Exactly solvable pieces for the spin-1/2 Heisenberg model on the deltoidal trihexagonal lattice with the diagonals of its squares, J = (1, 1, 1/3, −1)

Spins 1/2 sit on the infinite deltoidal trihexagonal lattice with the diagonals of its squares. Its 2D cell has six sites (A, B1 to B3, C1, C2), and B1(−1,1) is B1 shifted by (−1,1) cells. Each cell's 24 bonds form four symmetry classes:
class 1, J₁ = 1: A–B1, A–B1(−1,1), A–B2, A–B2(−1,0), A–B3, A–B3(0,1) (making a connected net)
class 2, J₂ = 1: B1–C1, B1–C2, B2–C1, B2–C2(0,1), B3–C1(−1,0), B3–C2 (making a connected net)
class 3, J₃ = 1/3: B1–B2, B1–B2(0,−1), B1–B3, B1–B3(1,0), B2–B3(1,0), B2–B3(0,1) (diagonals, making a connected net)
class 4, J₄ = −1: A–C1, A–C1(−1,0), A–C1(−1,1), A–C2, A–C2(0,1), A–C2(−1,1) (diagonals, making a connected net)
H = Σ J Sᵢ·Sⱼ counts each bond once, with ħ = 1. Bound the ground-state energy per site, e.

Decimal bounds are rounded outwards (lower ones down, upper ones up). Gaps and percentages come from the printed numbers.

Let cₖ be the mean of ⟨S·S⟩ over class k. The classes have 1, 1, 1 and 1 bonds per site, so e = c₁ + c₂ + (1/3)c₃ − c₄. An operator inequality on a small piece, averaged over its symmetry copies, constrains c₁, c₂, c₃ and c₄ in any state. Minimizing e under such constraints gives a lower bound. A piece's sites are numbered as listed, and a sum of spins shares its letter with its quantum number.

Single bonds allow −3/4 ≤ c₁, c₂, c₃, c₄ ≤ 1/4, so e ≥ −2, with the optimum c = (−3/4, −3/4, −3/4, 1/4).

Stars.
(a) On the four-arm star {B1, A, C1, C2, A(1,−1)}, K = S₂+S₃+S₄+S₅ and T = S₁+K give S₁·K = (1/2)T(T+1) − (1/2)K(K+1) − 3/8, with minimum −3/2 at (K, T) = (2, 3/2) (next −1 at (1, 1/2), then 0 at (0, 1/2)). Its bonds 1–2, 1–5 (class 1) and 1–3, 1–4 (class 2) give 2c₁ + 2c₂ ≥ −3/2, which the last optimum's −3 violates.
(b) On the eight-arm star {B1, A, B2, B3, C1, C2, B2(0,−1), B3(1,0), A(1,−1)}, K = S₂+…+S₉ and T = S₁+K give S₁·K = (1/2)T(T+1) − (1/2)K(K+1) − 3/8, with minimum −5/2 at (K, T) = (4, 7/2) (next −2 at (3, 5/2), then −3/2 at (2, 3/2)). Its bonds 1–2, 1–9 (class 1), 1–5, 1–6 (class 2) and 1–3, 1–4, 1–7, 1–8 (class 3) give 2c₁ + 2c₂ + 4c₃ ≥ −5/2, which the last optimum's −6 violates.
By c₄ ≤ 1/4, (a) and (b), e = (−c₄) + (5/12)(2c₁ + 2c₂) + (1/12)(2c₁ + 2c₂ + 4c₃) ≥ −1/4 − 5/8 − 5/24 = −13/12, now at c = (−1/3, −5/12, −1/4, 1/4).

Simplices.
(c) On the triangle {B1, B2, C1}, T = S₁+S₂+S₃ gives S₁·S₂ + S₁·S₃ + S₂·S₃ = (1/2)T(T+1) − 9/8, with minimum −3/4 at T = 1/2 (next 3/4 at 3/2). Its bonds 1–3, 2–3 (class 2) and 1–2 (class 3) give 2c₂ + c₃ ≥ −3/4, which the last optimum's −13/12 violates.
The new optimum also rests on a piece of an earlier kind.
(d) On the six-arm star {A, B1, B2, B3, B2(−1,0), B3(0,1), B1(−1,1)}, K = S₂+…+S₇ and T = S₁+K give S₁·K = (1/2)T(T+1) − (1/2)K(K+1) − 3/8, with minimum −2 at (K, T) = (3, 5/2) (next −3/2 at (2, 3/2), then −1 at (1, 1/2)). Its six bonds of class 1 give 6c₁ ≥ −2, which the last optimum's −2 just meets.
By c₄ ≤ 1/4, (a), (d) and (c), e = (−c₄) + (1/6)(2c₁ + 2c₂) + (1/9)(6c₁) + (1/3)(2c₂ + c₃) ≥ −1/4 − 1/4 − 2/9 − 1/4 = −35/36, now at c = (−1/3, −5/12, 1/12, 1/4).

Complete multipartite pieces gain nothing, as c = (−1/3, −5/12, 1/12, 1/4) still satisfies all 18 inequalities kept for these pieces, which aren't listed here.

Pieces with weighted inner bonds.
(e) On the tetrahedron {C1, B1, B2, B3(1,0)}, K = S₂+S₃+S₄ and T = S₁+K give 3S₁·K + S₂·S₃ + S₂·S₄ + S₃·S₄ = (3/2)T(T+1) − K(K+1) − 9/4, with minimum −3 at (K, T) = (1/2, 0) and (3/2, 1) (next 0 at (1/2, 1), then 3 at (3/2, 2)). Its bonds 1–2, 1–3, 1–4 (class 2) and 2–3, 2–4, 3–4 (class 3), counted with their weights, give 9c₂ + 3c₃ ≥ −3, which the last optimum's −7/2 violates.
By c₄ ≤ 1/4, (d) and (e), e = (−c₄) + (1/6)(6c₁) + (1/9)(9c₂ + 3c₃) ≥ −1/4 − 1/3 − 1/3 = −11/12, now at c = (−1/3, −5/12, 1/4, 1/4).

Trial states give upper bounds.
Put B1, B2 and B3 down and A, C1 and C2 up in every cell. Then 6 of 6, 6 of 6, 0 of 6 and 0 of 6 bonds are antiparallel, so c = (−1/4, −1/4, 1/4, 1/4) and e ≤ −2/3 < −0.6666.
On each antiparallel bond, with i up and j down, now apply exp(−2iθ SˣᵢSʸⱼ), and write s = sin θ, u = cos θ. These gates commute, and a partner of spin S shortens a site's mean spin by u^(2S). Summing 2S over a site's partners gives m = 6 (A), 4 (B1, B2, B3) and 3 (C1, C2). With g = uᵐ⁻¹, a gated bond's ⟨S·S⟩ is multiplied by gᵢgⱼ + s(gᵢ + gⱼ), and any other's by u^(2S) for each partner that its ends don't share:
  c₁ = −(1/4)u⁸ − (1/4)su³ − (1/4)su⁵
  c₂ = −(1/4)u⁵ − (1/4)su² − (1/4)su³
  c₃ = (1/4)u⁴
  c₄ = (1/4)u⁵
At s = 0.21, c ≈ (−0.3047, −0.3226, 0.2284, 0.2233) and e ≤ −0.7744.

Each row keeps the pieces above it, except in the last column. Gaps run from the exact fractions above to the −0.7744 of the gated state, relative to its magnitude.
pieces added | inequalities kept for these pieces (the strongest for each left side) | e ≥ | gap | e ≥ from these and single bonds
single bonds | 8 | −2.0000 | 158% | −2.0000
stars | 29 | −1.0834 | 40% | −1.0834
simplices | 6 | −0.9723 | 26% | −1.1667
complete multipartite pieces | 18 | −0.9723 | 26% | −1.2223
pieces with weighted inner bonds | 300 | −0.9167 | 18% | −0.9167
The last column also rests on:
  2c₁ + c₃ ≥ −3/4, from equal weights on the triangle {A, B1, B2}
  2c₁ + 2c₂ ≥ −2, from equal weights on the square {A, C1, B1, B2} (opposite corners first)
  2c₁ + 3c₂ + 3c₃ + c₄ ≥ −7/4, from equal weights on the triangular bipyramid {B1, B2, C1, A, B3(1,0)}
  12c₁ + 3c₃ ≥ −13/4, from weights 2 (1–2, 1–3, 1–4, 1–5, 1–6, 1–7) and 1 (2–3, 4–5, 6–7) on the three-triangle windmill {A, B1, B3, B2, B3(0,1), B2(−1,0), B1(−1,1)}
  for simplices, e = (2/3)(−c₃) + (−c₄) + (1/2)(2c₂ + c₃) + (1/2)(2c₁ + c₃) ≥ −1/6 − 1/4 − 3/8 − 3/8 = −7/6
  for complete multipartite pieces, e = (1/9)c₁ + (10/9)(−c₄) + (1/3)(2c₁ + 2c₂) + (1/9)(2c₁ + 3c₂ + 3c₃ + c₄) ≥ −1/12 − 5/18 − 2/3 − 7/36 = −11/9
  for pieces with weighted inner bonds, e = (1/4)(−c₃) + (−c₄) + (1/9)(9c₂ + 3c₃) + (1/12)(12c₁ + 3c₃) ≥ −1/16 − 1/4 − 1/3 − 13/48 = −11/12
Of the inequalities kept in all rows together, 344 aren't printed above, as no bound in the table needs them.

So −0.9167 ≤ e ≤ −0.7744. The gated state leaves slack 0.0267 in c₄ ≤ 1/4, 0.1718 in (d) and 0.7818 in (e). Multiplied by 1, 1/6 and 1/9, that is 19%, 20% and 61% of the gap of 0.1423. With e ≤ −0.7744, single bonds and the lettered inequalities force −0.334 ≤ c₁ ≤ −0.191; −0.417 ≤ c₂ ≤ −0.045; c₃ ≥ −0.436; c₄ ≥ 0.107.